Local energies of the spin-½ Ising–Heisenberg bond-alternating chain with a field along z

Each cell n ∈ ℤ has spins aₙ and bₙ of length ½ (ħ = 1), and

H = Σₙ [aᶻₙbᶻₙ + 0.25 bₙ·aₙ₊₁ − 0.5 (aᶻₙ + bᶻₙ)].

Bound the ground-state energy per cell, e, by Barta's inequality with Jastrow functions.

Bounds are rounded outwards (lower ones down, upper ones and ⟨H⟩ up), but a fraction's decimal after ≈ is rounded to the nearest. Gaps come from the printed bounds.

Turning every aₙ by π about z leaves no positive off-diagonal element. The ground state is then nonnegative, so for any ψ > 0, e is an average of the local energy Hψ/ψ per cell over configurations, and at least its minimum. A pattern lists the sites in the order a₁, b₁, a₂, … and repeats.

For ψ = 1 the local energy is −0.1875 on ↑↑, −0.4375 on ↑↓, 0.8125 on ↓↓, −0.3125 on ↑↑↑↓ and −17/48 on ↑↑↑↓↑↓, and a search of all patterns finds nothing lower than −0.4375.

For ψ = Πₙ u^(2 aᶻₙbᶻₙ), lowering bᶻₙ and raising aᶻₙ₊₁ multiplies ψ by u^(−2aᶻₙ + 2bᶻₙ₊₁) (with the values before the move).

pattern | local energy | at u = 1/2
↑↑ | −0.1875 | −0.1875
↑↓ | −0.3125 − 0.125u² | −0.3438
↓↓ | 0.8125 | 0.8125
↑↑↑↓ | −0.3125 | −0.3125
↑↑↑↓↑↓ | −0.3125 − (1/24)u² | −0.3229
↑↑↓↑↑↓ | −17/48 | −0.3542

Each piece of the local energy depends on at most four consecutive spins, so a configuration is a path through overlapping words, and the lowest is a cycle. The table shows a few, including the lowest from a search of them all, the pattern ↑↑↓↑↑↓, so e ≥ −17/48 ≈ −0.3542.

For ψ = Πₙ u^(2 aᶻₙbᶻₙ) v^(2 (aᶻₙaᶻₙ₊₁ + bᶻₙbᶻₙ₊₁)), lowering bᶻₙ and raising aᶻₙ₊₁ multiplies ψ by u^(−2aᶻₙ + 2bᶻₙ₊₁) v^(−2bᶻₙ₋₁ + 2aᶻₙ − 2bᶻₙ₊₁ + 2aᶻₙ₊₂).

pattern | local energy | at u = 3/7, v = 14/15
↑↑ | −0.1875 | −0.1875
↑↓ | −0.3125 − 0.125u²v⁻⁴ | −0.3428
↓↓ | 0.8125 | 0.8125
↑↑↑↓ | −0.3125 | −0.3125
↑↑↓↓ | 0.1875 − 0.125u⁻²v⁴ | −0.3289
↑↑↑↑↓↓ | 0.0625 − (1/12)u⁻²v² | −0.3327
↑↑↓↑↑↓ | −13/48 − (1/12)v² | −0.3434
↑↑↓↑↓↑↑↓↑↓ | −0.3375 − 0.05u²v⁻² | −0.34804

With words of six spins, the search finds no cycle below the pattern ↑↑↓↑↓↑↑↓↑↓, so e ≥ −0.3481.

A matrix-product state of bond dimension 32 gives e ≤ −0.34060. Each row below optimizes one factor for every product of z components of its type, but for the conserved total, whose factor affects only ⟨H⟩ and is tuned for that. Distances count places in the order above. The factors printed above were simplified, so a row of the same type can do better. A gap is the distance to −0.34060 as a fraction of |e| ≈ 0.34060.

products | factors | e ≥ | gap | some lowest patterns | ⟨H⟩ in ψ | time without ⟨H⟩
one site | 1 | −0.4375 | 28% | ↑↓, ↓↑ | −0.229 | 0.01 s
pairs, distance ≤ 1 | 3 | −17/48 | 4.0% | ↑↓, ↓↑, ↑↑↓↑↑↓ | −0.263 | 0.01 s
pairs, distance ≤ 2 | 5 | −0.3477 | 2.1% | ↑↑↓↓, ↑↑↑↑↓↓, ↑↑↓↑↓↑↑↓↑↓ | −0.269 | 0.02 s
pairs, distance ≤ 3 | 7 | −0.3477 | 2.1% | ↑↑↓↓, ↑↑↑↑↓↓, ↑↑↓↑↓↑↑↓↑↓ | −0.262 | 0.02 s
pairs, distance ≤ 4 | 9 | −0.3452 | 1.4% | ↑↑↑↓↑↑↓↓, ↑↑↓↑↑↑↓↓, ↑↑↓↑↑↓↑↑↓↓ | −0.261 | 0.06 s
pairs, distance ≤ 5 | 11 | −0.3451 | 1.3% | ↑↓, ↓↑, ↑↑↓↑↑↓↑↑↓↓ | −0.261 | 0.1 s
pairs, distance ≤ 6 | 13 | −0.3441 | 1.0% | ↑↑↑↑↓↓, ↑↑↓↑↑↓↑↓↑↓↑↓, ↑↑↓↑↓↑↓↑↓↑↑↓ | not computed | 0.7 s
degree ≤ 4, distance ≤ 2 | 7 | −0.3477 | 2.1% | ↑↑↓↓, ↑↑↑↑↓↓, ↑↑↑↓↑↓↑↑↓↓ | −0.288 | 0.02 s
degree ≤ 4, distance ≤ 3 | 15 | −0.3477 | 2.1% | ↑↓, ↓↑, ↑↑↓↓ | −0.263 | 0.05 s

So local energies and that state give −0.3441 ≤ e ≤ −0.34060. The lower bound comes from the optimized factors of the row “pairs, distance ≤ 6”, by a separate certificate that is not printed. For comparison, locally translation-invariant density matrices on eight spins give e ≥ −0.34109 (0.3 s), a gap of 0.00049, which is 7.1 times narrower than the 0.00350 of local energies. Altogether, with those density matrices, −0.34109 ≤ e ≤ −0.34060.